A lower bound from overlapping impurity models for a C₂₂H₁₆ hydrocarbon with four hexagons in the Hubbard model

The molecule is C₂₂H₁₆, with the SMILES C=Cc1ccc2c3ccccc3c3ccc(C=C)cc3c2c1. Its 22 carbons, numbered in that order, have one π orbital each, and the 25 bonds are 1–2–…–18, 19–20–21–22, 3–22, 6–21, 7–12, 13–20 and 16–19. The Hamiltonian is H = −t Σ hᵢⱼ + U Σ nᵢ↑nᵢ↓, where hᵢⱼ = Σσ (c†ᵢσ cⱼσ + h.c.) hops along a bond. Here t = 1 and U = 3, so energies are in units of t.

We bound E₀, the lowest energy of this finite lattice model with 22 π electrons, by writing H as small impurity models plus free electrons.

Bounds are rounded outwards (lower ones down, upper ones up, after a tiny safety margin that can shift even round values). Gaps and their percentages come from the printed numbers.

The Hückel levels are ±2.550, ±2.103, ±2.043, ±1.618, ±1.535, ±1.286, ±1 (twice), ±0.777, ±0.618 and ±0.536, so 22 free electrons close a shell below a gap of 1.072. The best determinant found, which breaks spin symmetry with |n↑ − n↓| up to 0.77, gives −14.527 and a matrix-product state of bond dimension 320 gives E₀ ≤ −17.028. The difference, 2.501, serves as the correlation energy.

Let P be the spin-summed density matrix of free electrons at a temperature τ. For τ = 0.7, the best of seven tried for single atoms, the chemical potential is 0.00 and the occupations, each rounded from its full value, are 1.95, 1.91, 1.90, 1.82, 1.80, 1.73, 1.61 (×2), 1.50, 1.41, 1.37, 0.63, 0.59, 0.50, 0.39 (×2), 0.27, 0.20, 0.18, 0.10, 0.09 and 0.05. In P, atom i is tied to just one other orbital, its bath fᵢ ∝ Σ Pᵢⱼcⱼ over j ≠ i. Since 3n↑n↓ = 1.5(n − 1)² + 1.5(n − 1), we take from H, for each atom, the two-orbital piece 1.5(nᵢ − 1)² − vΣσ(c†ᵢσfᵢσ + h.c.), with fᵢ normalized. What remains has no interaction, and the lowest energies of all the parts add up to a lower bound, although the fᵢ overlap. A piece's lowest energy is 0.75 − √(0.5625 + 4v²). Below, fᵢ is row i of 100P, rounded and without its smallest entries, for the first of the equivalent atoms; v is tuned; and the slack is the piece's mean in the symmetry-averaged trial state less its bound.

atoms | fᵢ ∝ | v | energy ≥ | slack
1, 18 | 56c₂ − 6c₄ − 6c₂₂ | 0.36 | −0.2897 | 0.042
2, 17 | 56c₁ + 44c₃ − 4c₅ − 4c₂₁ | 0.69 | −0.8207 | 0.084
3, 16 | 46c₄ + 46c₂₂ + 44c₂ − 9c₆ − 4c₂₀ | 0.62 | −0.6992 | 0.117
4, 15 | 51c₅ + 46c₃ − 9c₂₁ − 6c₁ − 4c₇ | 0.53 | −0.5485 | 0.087
5, 14 | 51c₄ + 46c₆ − 10c₂₂ − 5c₈ − 4c₂ − 4c₁₂ − 3c₂₀ | 0.59 | −0.6482 | 0.081
6, 13 | 46c₅ + 43c₂₁ + 42c₇ − 9c₃ − 7c₁₃ − 4c₉ − 4c₁₉ − 3c₁₁ | 0.58 | −0.6314 | 0.120
7, 12 | 47c₈ + 43c₁₂ + 42c₆ − 10c₁₀ − 7c₂₀ − 4c₄ − 4c₁₄ − 3c₂₂ | 0.59 | −0.6482 | 0.112
8, 11 | 51c₉ + 47c₇ − 10c₁₁ − 5c₅ − 4c₂₁ − 3c₁₃ | 0.55 | −0.5814 | 0.084
9, 10 | 51c₈ + 50c₁₀ − 10c₁₂ − 4c₆ | 0.56 | −0.5980 | 0.080
19, 22 | 47c₂₀ + 46c₁₆ − 10c₁₄ − 6c₁₈ − 5c₂₂ − 4c₆ − 3c₁₂ | 0.5 | −0.5001 | 0.096
20, 21 | 47c₁₉ + 43c₁₃ + 42c₂₁ − 9c₁₅ − 7c₇ − 4c₃ − 4c₁₁ − 4c₁₇ − 3c₅ | 0.65 | −0.7509 | 0.111

The 22 pieces add up to at least −13.4326. H's one-body matrix less theirs has eigenvalues e = ±1.0874, ±0.6454, ±0.6090, ±0.2694, ±0.2563, ±0.1392, ±0.0408, ±0.0366, ±0.0039, ±0.0007 and ±0.0004, and the remainder is Σ e(n − 1) over those orbitals. With 22 electrons Σ e(n − 1) is at least −6.179, so E₀ ≥ −6.179 − 13.4326 = −19.6116. The 22 pieces' slacks add up to 2.028, which is 78% of the 2.5836 between this and the upper bound. The pieces take so much hopping that the gap at the Fermi level shrinks from 1.072 to almost nothing in the remainder.

With P unrounded, τ sets how far the baths reach. A piece can also be a bond with its baths (orthogonalized to it and each other), any one-body terms and tuned shares of U. Each bound is found and verified in about 0.2 s for atoms and 1.0 s for bonds, and gaps are shares of the correlation energy.

τ | neighbours' share of Σ Pᵢⱼ², i ≠ j | E₀ ≥ from 22 atoms | gap | E₀ ≥ from 25 bonds | gap
0.1 | 86% | −21.424 | 176% | −18.947 | 77%
0.2 | 88% | −21.052 | 161% | −18.784 | 70%
0.3 | 91% | −20.523 | 140% | −18.546 | 61%
0.5 | 95% | −19.850 | 113% | −18.197 | 47%
0.7 | 97% | −19.644 | 105% | −18.008 | 39%
1 | 99% | −19.680 | 106% | −17.924 | 36%
2 | 99.9% | −20.023 | 120% | −18.263 | 49%

Without baths, the bounds and gaps are −30.132 (524%) for atoms, −25.723 (348%) for bonds, −21.480 (178%) for triples and −19.129 (84%) for connected sets of four. At best, −17.924 ≤ E₀ ≤ −17.028. At other U, the best of those temperatures give:

U | best determinant | E₀ ≤ | τ | E₀ ≥ from atoms | gap | τ | E₀ ≥ from bonds | gap
1 | −24.631 | −25.004 | 0.3 | −25.623 | 166% | 0.1 | −25.222 | 58%
2 | −19.131 | −20.638 | 0.5 | −22.317 | 111% | 0.7 | −21.245 | 40%
4 | −11.513 | −14.156 | 1 | −17.375 | 122% | 1 | −15.268 | 42%
8 | −6.114 | −7.955 | 2 | −11.262 | 180% | 2 | −9.010 | 57%